Error bounds on the C–As spin correlation in CAs⁻

CAs⁻ has a bond of 1.71 Å, with z pointing from C to As. Ĥ is the Coulomb Hamiltonian of 10 electrons (30 more are frozen) in 8 orbitals: 8σ² 9σ² 10σ² 4π⁴ of Hartree–Fock (RHF) in aug-cc-pVDZ, and the 3 virtual combinations closest to the STO-3G space. Its rounded integrals define a finite-basis problem, not the continuum one. Energies are in mEh, with totals counted from E(RHF) = −2271.962 Eh. The Fock levels are 8σ −679, 9σ −349 (60% on As), 10σ −157 (64% on C), 4π −117 (64% on As), 5π 408 (64% on C) and 11σ 739 (55% on As). Percentages are uncertified weights of orbitals on atoms and, below, of vectors in excitations i → a of the RHF determinant (only the largest are listed).

ψ is the lowest of 328 ¹A₁ states (in C₂v), and A is the C–As spin correlation, the scalar product of the valence spins on the two atoms. Operators are projected on these states. Atomic orbitals are the valence STO-3G functions, projected on the active orbitals and Löwdin-orthogonalized. Enclose ⟨A⟩ in ψ from the means E, a and standard deviations σ, Δ of Ĥ, A in trial states φ: configuration interaction truncated by excitation rank. A sharp floor under the second level may be used. Bounds are rounded outwards. Widths are taken from the printed bounds; other table entries, intermediate steps and diagnostics use unrounded values.

As an exception, ratios quoted in the text come from the printed numbers. Bounds on sin θ are rounded up, and the worst-case cos θ down.

On the ¹A₁ states, verified factorizations give A₋ = −3.75 ≤ A ≤ A₊ = 0. The determinant's Δ² = 0.957² is 43% 4π² → 5π², 23% 8σ 4π → 5π 11σ and 13% 10σ 4π → 5π 11σ, and its σ² = 355² is 35% 4π² → 5π², 25% 10σ 4π → 5π 11σ and 14% 8σ 4π → 5π 11σ. The second ¹A₁ level (92% 4π → 5π), rounded down, is β = 143. A verified Cholesky factorization of Ĥ − β plus a rank-one term proves that only ψ lies below it (this step needs the whole matrix, and is not timed below).

Write ψ = φ cos θ + χ sin θ, with χ ⊥ φ. Any admixture of levels above β adds to the spread of φ's energy, so (Temple, Eckart) tan θ ≤ σ/(β − E), which for CISD is 136.1/(143 + 89.7): at worst, sin θ = 0.5049 and cos θ = 0.8631. If B ⪰ 0 has mean b in φ, Cauchy–Schwarz gives ⟨B⟩ ≥ ⟨ψ|B|φ⟩²/b ≥ (b cos θ − Δ sin θ)²/b for a positive bracket (Weinhold). Here a = −1.345 and Δ = 1.079. For B = A + 3.75 the bracket is 2.405×0.8631 − 1.079×0.5049 = 1.531, so ⟨A⟩ ≥ −3.75 + 1.531²/2.405 ≈ −2.78. For B = 0 − A the bracket is 1.345×0.8631 − 1.079×0.5049 = 0.616, so ⟨A⟩ ≤ 0 − 0.616²/1.345 ≈ −0.28.

The same steps for each trial state, with the milliseconds taken to find it, give:
φ | dimension | ms | E | σ | a | Δ | sin θ ≤ | lower | upper
RHF | 1 | <0.1 | 0.0 | 355 | −1.058 | 0.957 | 0.928 | A₋ | A₊
CISD | 44 | 0.5 | −89.7 | 136 | −1.345 | 1.08 | 0.505 | −2.78 | −0.28
CISDT | 127 | 0.9 | −92.6 | 109 | −1.342 | 1.07 | 0.422 | −2.51 | −0.43
CISDTQ | 251 | 3 | −97.9 | 37.9 | −1.374 | 1.10 | 0.156 | −1.76 | −1.02
CISDTQ5 | 309 | 5 | −98.4 | 11.9 | −1.375 | 1.10 | 0.0493 | −1.49 | −1.26

The RHF value, −1.058, is first excluded by CISDTQ5, and that proves that correlation in this space lowers ⟨A⟩ by 0.20 to 0.44. ⟨A⟩ is negative, as CISD is the first to prove. The width at CISDTQ5 is 73% of 0.317, the distance from RHF's −1.058 to the uncertified true −1.375.

Diagonalization (uncertified) gives E₀ = −98.44 and ⟨A⟩ = −1.3754, and locates the slack. For some of the trial states, the table compares the bound on sin θ that an exact E₀ would allow with the true value, and then shows what the error χ is made of and how much it changes ⟨A⟩:
φ | E − E₀ | Eckart's √((E − E₀)/(β − E₀)) | true sin θ | χ | unsigned cosine of χ and (A − a)φ | linear term, sin 2θ ⟨χ, Aφ⟩ | ⟨A⟩ − a
CISD | 8.7 | 0.19 | 0.073 | 54% quadruples | 0.20 | −0.031 | −0.030
CISDT | 5.9 | 0.16 | 0.059 | 81% quadruples | 0.27 | −0.034 | −0.034
CISDTQ | 0.53 | 0.047 | 0.015 | 82% 5-fold excitations | 0.050 | −0.0017 | −0.0016
CISDTQ5 | 0.048 | 0.015 | 0.0041 | 96% 6-fold excitations | 0.058 | −0.00053 | −0.00052

At CISDT, the bound on sin θ is 7.2 times the truth: it allows for an error only 241 above E₀, while the root-mean-square excitation is 1840. For CISDT, (A − a)φ is 91% doubles and χ mainly quadruples, and taking the two as parallel overstates the linear term 3.7-fold.

With CISDTQ5's sin θ ≤ 0.0493, other observables are bounded too:
observable | range | RHF | a | Δ | lower | upper
dipole moment μ_z, Σqz over all charges q, about the centre of nuclear charge (in D) | [−22.3, 36.4] | 3.7 | 4.2 | 6.50 | 3.5 | 5.0
C–As π bond order, ½(u†v + v†u) summed over spin, for their atomic p_x orbitals u and v | [−1, 1] | 0.956 | 0.902 | 0.341 | 0.864 | 0.934

Varying C–As, with new orbitals, CISDTQ5 gives:
C–As | β − E | σ | sin θ ≤ | range | a | Δ | lower | upper
1.50 Å | 306 | 10.9 | 0.0356 | [−3.75, 0] | −1.35 | 1.10 | −1.44 | −1.27
1.71 Å | 241 | 11.9 | 0.0493 | [−3.75, 0] | −1.37 | 1.10 | −1.49 | −1.26
2.00 Å | 173 | 13.1 | 0.0755 | [−3.75, 0] | −1.43 | 1.11 | −1.61 | −1.25
2.30 Å | 122 | 15.2 | 0.123 | [−3.75, 0] | −1.51 | 1.11 | −1.81 | −1.22
2.70 Å | 69 | 13.2 | 0.187 | [−3.75, 0] | −1.64 | 1.06 | −2.08 | −1.21